Bounds from closed walks for the mass-imbalanced Hubbard model on a chain with four-rings and five sites per cell at n = 1

Spin-½ electrons move on an infinite one-dimensional lattice with sites A, B, C, D and E in each cell. Each cell's bonds, with the far end's cell offset in brackets, are of four types:
  α: A–B, A–E
  β: B–C, C–E
  γ: C–D
  δ: C–C(1)
Coordination numbers are 2 for A, B and E, 5 for C, and 1 for D.

  H = Σ_bonds [−t↑ T↑_ij − t↓ T↓_ij] + Σ_sites U d_i,

with T↑_ij = c†_i↑ c_j↑ + h.c., T↓_ij = c†_i↓ c_j↓ + h.c., n_i = n_i↑ + n_i↓ and d_i = n_i↑ n_i↓. Here t↑ = 1, t↓ = 0.4 and U = 8. There is n = 1 electron per site, with any magnetization, and e is the ground-state energy per site. What do closed walks prove about e and ⟨d⟩?

Bounds are rounded outwards (lower ones down, upper ones up). Gaps come from the printed bounds, as does the percentage after “at least”, which is rounded down.

The Langer–Mattis bound. The lattice is bipartite, so averaging over particle–hole conjugation makes every ⟨n_iσ⟩ = ½. Then b_iσ = (2n_i,−σ − 1)c_iσ has {b, b†} = 1 and ⟨{c, b†}⟩ = 0, so c and b obey Pauli's principle as two orbitals would. Since d = (c†b + b†c)/4 + n_σ/2, H is quadratic in them apart from U/4 per site, and a level ε of the spin-up hopping matrix gives the block [[ε, 10/7], [10/7, 0]] for spin up and 0.4 times that for spin down, with U shared in the ratio of the hoppings. Filling the negative levels gives
  e ≥ 2 − avg √(0.49ε² + 4),
where avg is the mean over that matrix's spectrum. The Fermi sea of the mean hopping in a staggered magnetic field ±Δ has ⟨d_i⟩ = ¼ − m_i², m_i being its staggered shift of ⟨n_i↑⟩. With |U|m² ≥ 2Δm − Δ²/|U|,
  e ≤ 2 + Δ²/8 − avg √(0.49ε² + Δ²).

At wave number k the levels solve ε⁵ + (2 cos k)ε⁴ − 5ε³ − (4 cos k)ε² + 2ε = 0. Let w count the walks of j steps to each site. Then Σw², averaged over the start, is M_2j = avg ε^2j.
  From A, by j:
    1: 1 on B, E. Σw² = 2.
    2: 2 on A, C. Σw² = 8.
    3: 4 on B, E; 2 on C(−1), D, C(1). Σw² = 44.
    4: 14 on C; 8 on A; 2 on C(−2), B(−1), D(−1), E(−1), B(1), D(1), E(1), C(2). Σw² = 292.
    5: 22 on C(−1), B, E, C(1); 14 on D; 4 on A(−1), A(1); 2 on C(−3), B(−2), D(−2), E(−2), B(2), D(2), E(2), C(3). Σw² = 2196.
    6: 102 on C; 44 on A; 30 on C(−2), C(2); 26 on B(−1), E(−1), B(1), E(1); 22 on D(−1), D(1); 4 on A(−2), A(2); 2 on C(−4), B(−3), D(−3), E(−3), B(3), D(3), E(3), C(4). Σw² = 17876.
  From B (and likewise E), by j:
    1: 1 on A, C. Σw² = 2.
    2: 2 on B, E; 1 on C(−1), D, C(1). Σw² = 11.
    3: 7 on C; 4 on A; 1 on C(−2), B(−1), D(−1), E(−1), B(1), D(1), E(1), C(2). Σw² = 73.
    4: 11 on C(−1), B, E, C(1); 7 on D; 2 on A(−1), A(1); 1 on C(−3), B(−2), D(−2), E(−2), B(2), D(2), E(2), C(3). Σw² = 549.
    5: 51 on C; 22 on A; 15 on C(−2), C(2); 13 on B(−1), E(−1), B(1), E(1); 11 on D(−1), D(1); 2 on A(−2), A(2); 1 on C(−4), B(−3), D(−3), E(−3), B(3), D(3), E(3), C(4). Σw² = 4469.
  From C, by j:
    1: 1 on C(−1), B, D, E, C(1). Σw² = 5.
    2: 5 on C; 2 on A; 1 on C(−2), B(−1), D(−1), E(−1), B(1), D(1), E(1), C(2). Σw² = 37.
    3: 9 on C(−1), C(1); 7 on B, E; 5 on D; 2 on A(−1), A(1); 1 on C(−3), B(−2), D(−2), E(−2), B(2), D(2), E(2), C(3). Σw² = 301.
    4: 37 on C; 14 on A; 13 on C(−2), C(2); 11 on B(−1), E(−1), B(1), E(1); 9 on D(−1), D(1); 2 on A(−2), A(2); 1 on C(−4), B(−3), D(−3), E(−3), B(3), D(3), E(3), C(4). Σw² = 2565.
  From D, by j:
    1: 1 on C. Σw² = 1.
    2: 1 on C(−1), B, D, E, C(1). Σw² = 5.
    3: 5 on C; 2 on A; 1 on C(−2), B(−1), D(−1), E(−1), B(1), D(1), E(1), C(2). Σw² = 37.
    4: 9 on C(−1), C(1); 7 on B, E; 5 on D; 2 on A(−1), A(1); 1 on C(−3), B(−2), D(−2), E(−2), B(2), D(2), E(2), C(3). Σw² = 301.
    5: 37 on C; 14 on A; 13 on C(−2), C(2); 11 on B(−1), E(−1), B(1), E(1); 9 on D(−1), D(1); 2 on A(−2), A(2); 1 on C(−4), B(−3), D(−3), E(−3), B(3), D(3), E(3), C(4). Σw² = 2565.
Carried on to j = 6, this gives M_2 = (2 + 2 × 2 + 5 + 1)/5 = 2.4, M_4 = (8 + 2 × 11 + 37 + 5)/5 = 14.4, M_6 = (44 + 2 × 73 + 301 + 37)/5 = 105.6, M_8 = (292 + 2 × 549 + 2565 + 301)/5 = 851.2, M_10 = 7238.4 and M_12 = 63552.

In x = ε², the square root has negative even derivatives and positive odd ones. So Gauss's quadrature overestimates its mean, and Radau's, with an extra node at x = 0, underestimates it.
  One Gauss node, at M_2: e ≥ 2 − √(0.49 × 2.4 + 4) ≥ −0.2751.
  One Radau node, at M_4/M_2 = 6 with weight M_2²/M_4 = 0.4, and Δ = 3.9: 2 + 1.90125 − (0.6) × 3.9 − (0.4)√(0.49 × 6 + 15.21) gives e ≤ −0.1428.
More nodes are zeros of the orthogonal polynomials P_(j+1) = εP_j − a_j P_(j−1), with a_j = 2.4, 3.6, 20/9, 28/9, 59/28, 9997/4956. Each sum is of weight × square root, and its bound is certified from unrounded values.
  Gauss, to M_6: 9x² − 74x + 48 = 0 at 0.70995 and 7.51227; 0.75155 × 2.08516 + 0.24845 × 2.77146 ≈ 2.25567, so e ≥ −0.2557.
  Radau, to M_8, Δ = 3.9: 3x² − 34x + 72 = 0 at 2.81867 and 8.51467; 0.46667 × 3.90000 + 0.37590 × 4.07322 + 0.15743 × 4.40252 ≈ 4.04423, so e ≤ −0.1429.
  Gauss, to M_10: 252x³ − 3387x² + 10414x − 2832 = 0 at 0.300690, 4.163839 and 8.975948; 0.603897 × 2.036501 + 0.277837 × 2.457698 + 0.118266 × 2.897967 ≈ 2.255407, so e ≥ −0.2555.
  Radau, to M_12, Δ = 3.9: 177x³ − 2736x² + 11361x − 10558 = 0 at 1.30461, 4.98972 and 9.16330; 0.37875 × 3.90000 + 0.30518 × 3.98111 + 0.21431 × 4.20178 + 0.10176 × 4.43847 ≈ 4.04422, so e ≤ −0.1429.
Walks of 16, 24 or 32 steps give −0.2555 ≤ e ≤ −0.1429, in <0.1 s. By Radau's rule the lower formula is at most −0.2554.

Anderson's bound instead spreads one cell of H − μN over equivalent terms of an operator h on the sites A0 B0 C0 D0 E0 C1, numbered from 1, and takes its lowest level over all particle numbers. Sites are named by position, so B1 is site B of cell 1. The best weights, at μ = 4, round to
  h = −0.8(T↓_12 + T↓_15)/2 − 0.8(T↓_23 + T↓_35)/2 − 0.4 T↓_34 − 0.4 T↓_36 − 2(T↑_12 + T↑_15)/2 − 2(T↑_23 + T↑_35)/2 − T↑_34 − T↑_36 + 8 d_1 + 16(d_2 + d_5)/2 + 8.23 d_3 − 0.23 d_6 + 8 d_4 − 4 n_1 − 8(n_2 + n_5)/2 − 4.12 n_3 + 0.12 n_6 − 4 n_4.
With 0, 1, 2, … electrons the lowest levels are about 0.00, −6.23, −10.95, −14.95, −18.40, −21.121, −21.117, −21.112, −18.39, −14.95, −10.95, −6.23, 0.00. The proved minimum gives e ≥ [−21.1206 + 4 × 5]/5 ≥ −0.2242. A separate certificate, not shown, has less rounded coefficients, and its own minimum over all particle numbers gives −0.2233.
Below, U varies, and the best bounds' gap is relative to |upper bound|. Where it is lower, the upper bound is from a state with the down spins frozen on one sublattice.
U | Langer–Mattis | cluster | upper bound | gap
2 | −0.5527 | −0.5615 | −0.4393 | 26%
4 | −0.4059 | −0.3842 | −0.2667 | 44%
8 | −0.2555 | −0.2233 | −0.1429 | 56%
16 | −0.1410 | −0.1176 | −0.0733 | 60%
32 | −0.0727 | −0.0596 | −0.0372 | 60%
The cluster is better at U = 4, 8, 16 and 32. At large U the two formulas tend to −2.352/|U| and −1.176/|U|.

At U = 8, a matrix-product state of bond dimension 100 improves the upper bound to −0.1854, so at least 37% of the gap between the two 32-step bounds lies on the upper side. Thus −0.2233 ≤ e ≤ −0.1854. The lower bound comes from the separate certificate for the cluster. Since e is concave in U with slope ⟨d⟩, the chord to U = 16 gives ⟨d⟩ ≥ (−0.1176 + 0.1854)/8 ≥ 0.008, and that to U = 4 gives ⟨d⟩ ≤ (−0.1854 + 0.3842)/4 ≤ 0.050. Uncertified, the lower formula's slope is 0.025, and the best trial state has 0.021.